Ground-state bootstrap of coupled anharmonic modes

On the whole of ℝ², with ħ = 1, H = ½(p_x² + p_y²) + V and
  V = −0.5x² + x⁴ − y² + 0.5y⁴ + 0.1xy³.
Bound the ground energy E₀ on both sides.

Bounds, including derived ones, are rounded outwards (lower ones down, upper ones up). Widths and growth factors come from the printed numbers, and keep two significant digits.

The ground state is invariant under (x, y) → (−x, −y). The partial derivatives of V are
  V_x = 4x³ + 0.1y³ − x
  V_y = 0.3xy² + 2y³ − 2y
Stationarity, ⟨[H, O]⟩ = 0, gives
  O = xp_x: ⟨p_x²⟩ = 4⟨x⁴⟩ + 0.1⟨xy³⟩ − ⟨x²⟩
  O = yp_y: ⟨p_y²⟩ = 0.3⟨xy³⟩ + 2⟨y⁴⟩ − 2⟨y²⟩
  O = xp_y − yp_x: −4⟨x³y⟩ + 0.3⟨x²y²⟩ + 2⟨xy³⟩ − 0.1⟨y⁴⟩ − ⟨xy⟩ = 0
So E₀ = ⟨ε⟩, with ε = 3x⁴ + 0.3xy³ + 1.5y⁴ − x² − 2y².

Every state has ⟨O†O⟩ ≥ 0, and the ground state also has ⟨O†[H, O]⟩ ≥ 0, as O cannot lower its energy. For O = ∂_x + W, with a polynomial W, these are ⟨P⟩ ≥ 0 and ⟨N⟩ ≥ 0, where
  P = xV_x + W² − W_x, N = ½V_xx − 2WV_x + 0.5|∇W|², and likewise in the other variables.

From below:
  O = ∂_x + x + 0.1y: P₁ = 4x⁴ + 0.1xy³ + 0.2xy + 0.01y² − 1
  O = ∂_y + 0.1x + 0.5y: P₂ = 0.3xy³ + 2y⁴ + 0.01x² + 0.1xy − 1.75y² − 0.5
  ε − 0.5P₁ − 0.5P₂ = x⁴ + 0.1xy³ + 0.5y⁴ − 1.005x² − 0.15xy − 1.13y² + 0.75
This equals −0.2 + vᵀGv, where the positive pivots of G's Gaussian elimination show that it is a sum of squares:
  v = (y², xy, x², 1), G = [0.5, 0.05, −0.02, −0.565; 0.05, 0.04, 0, −0.075; −0.02, 0, 1, −0.5025; −0.565, −0.075, −0.5025, 0.95], pivots ≈ 0.50, 0.035, 1.0, 0.027
Hence E₀ ≥ −0.2.

From above:
  O = ∂_x + 2.8x: N₃ = −22.4x⁴ − 0.56xy³ + 11.6x² + 3.42
  O = ∂_y + 2.2y: N₄ = −1.32xy³ − 8.8y⁴ + 0.3xy + 11.8y² + 1.42
  −ε − 0.163N₃ − 0.173N₄ = 0.6512x⁴ + 0.01964xy³ + 0.0224y⁴ − 0.8908x² − 0.0519xy − 0.0414y² − 0.80312
This equals −1.17 + vᵀGv:
  v = (y², xy, x², 1), G = [0.0224, 0.00982, −0.01, −0.0207; 0.00982, 0.02, 0, −0.02595; −0.01, 0, 0.6512, −0.4454; −0.0207, −0.02595, −0.4454, 0.36688], pivots ≈ 0.022, 0.016, 0.65, 0.016
Hence E₀ ≤ 1.17.

Give weight 1 to x and y and weight 2 to each momentum. Both conditions, for all O up to a total weight, and stationarity, for products of two such O, form a semidefinite program in the moments. Its least and greatest ⟨H⟩ bound E₀, and its duals are checked exactly. The width between the bounds is relative to the zero-point energy, E₀ − min V ≈ 1.20.

constraints | free moments | lower | upper | width | seconds
⟨V⟩ with position moments only | 8 | −0.6183 | none | — | 0.02
weight 2, without ⟨O†[H, O]⟩ ≥ 0 | 7 | −0.14 | none | — | 0.02
weight 2 (8 operators) | 7 | −0.14 | 1.12 | 1.1 | 0.04
weight 3 (16 operators) | 15 | 0.562 | 0.76 | 0.17 | 0.07
weight 4 (30 operators) | 24 | 0.58166 | 0.599 | 0.014 | 0.2
weight 5 (50 operators) | 39 | 0.5818120 | 0.58193 | 9.8×10⁻⁵ | 0.6
weight 6 (80 operators) | 55 | 0.58181328 | 0.5818144 | 9.3×10⁻⁷ | 2
weight 7 (120 operators) | 79 | 0.58181330 | 0.58181332 | 1.7×10⁻⁸ | 9

Trial states give E₀ ≤ 0.5837 (Hartree product) and E₀ ≤ 0.58181331 (44 oscillator states a variable). The bootstrap's upper bound passes the first at weight 5.

With constraints left out at weight 5, each bound's distance from the opposite end of the best interval, [0.58181330, 0.58181331], grows by the factor in brackets:

restriction | lower | upper
momenta appear in no product | 0.555 (×20000) | 0.93 (×3000)
no O above weight 2 mixes variables | 0.58133 (×370) | 0.5867 (×42)
⟨O†O⟩ only without momenta | 0.5803 (×1200) | 0.5901 (×71)
no O of weight 5 acts on x | 0.581787 (×20) | 0.5832 (×12)
no O of weight 5 acts on y | 0.58168 (×100) | 0.598 (×140)

The same constraints bound other means. The further columns are uncertified.

mean of | certified at weight 5 | a loose optimum at weight 2, without ⟨O†[H, O]⟩ ≥ 0 | Hartree product state
x² | [0.32835, 0.32836] | 0.51 | 0.33
y² | [0.60713, 0.60719] | 1.12 | 0.60
xy | [−0.02330, −0.02327] | −0.085 | 0 within 10⁻⁴
x⁴ | [0.28202, 0.28204] | 0.26 | 0.28
p_x² | [0.79601, 0.79602] | 0.50 | 0.80

O = −0.1x + y + 0.01x³ + 0.01xy² has zero mean, ⟨O[H, O]⟩ ≤ 0.5033 and ⟨O²⟩ ≥ 0.613, so E₁ − E₀ ≤ 0.822 (diagonalization gives 0.781). The variance of x is at least 0.328, so the dipole sum rule makes its polarizability at least 4 × 0.328² ≥ 0.430. The harmonic approximation min V + ½Σω, with min V ≈ −0.618 and ω ≈ 1.60, 2.06, gives 1.212, which is provably too high.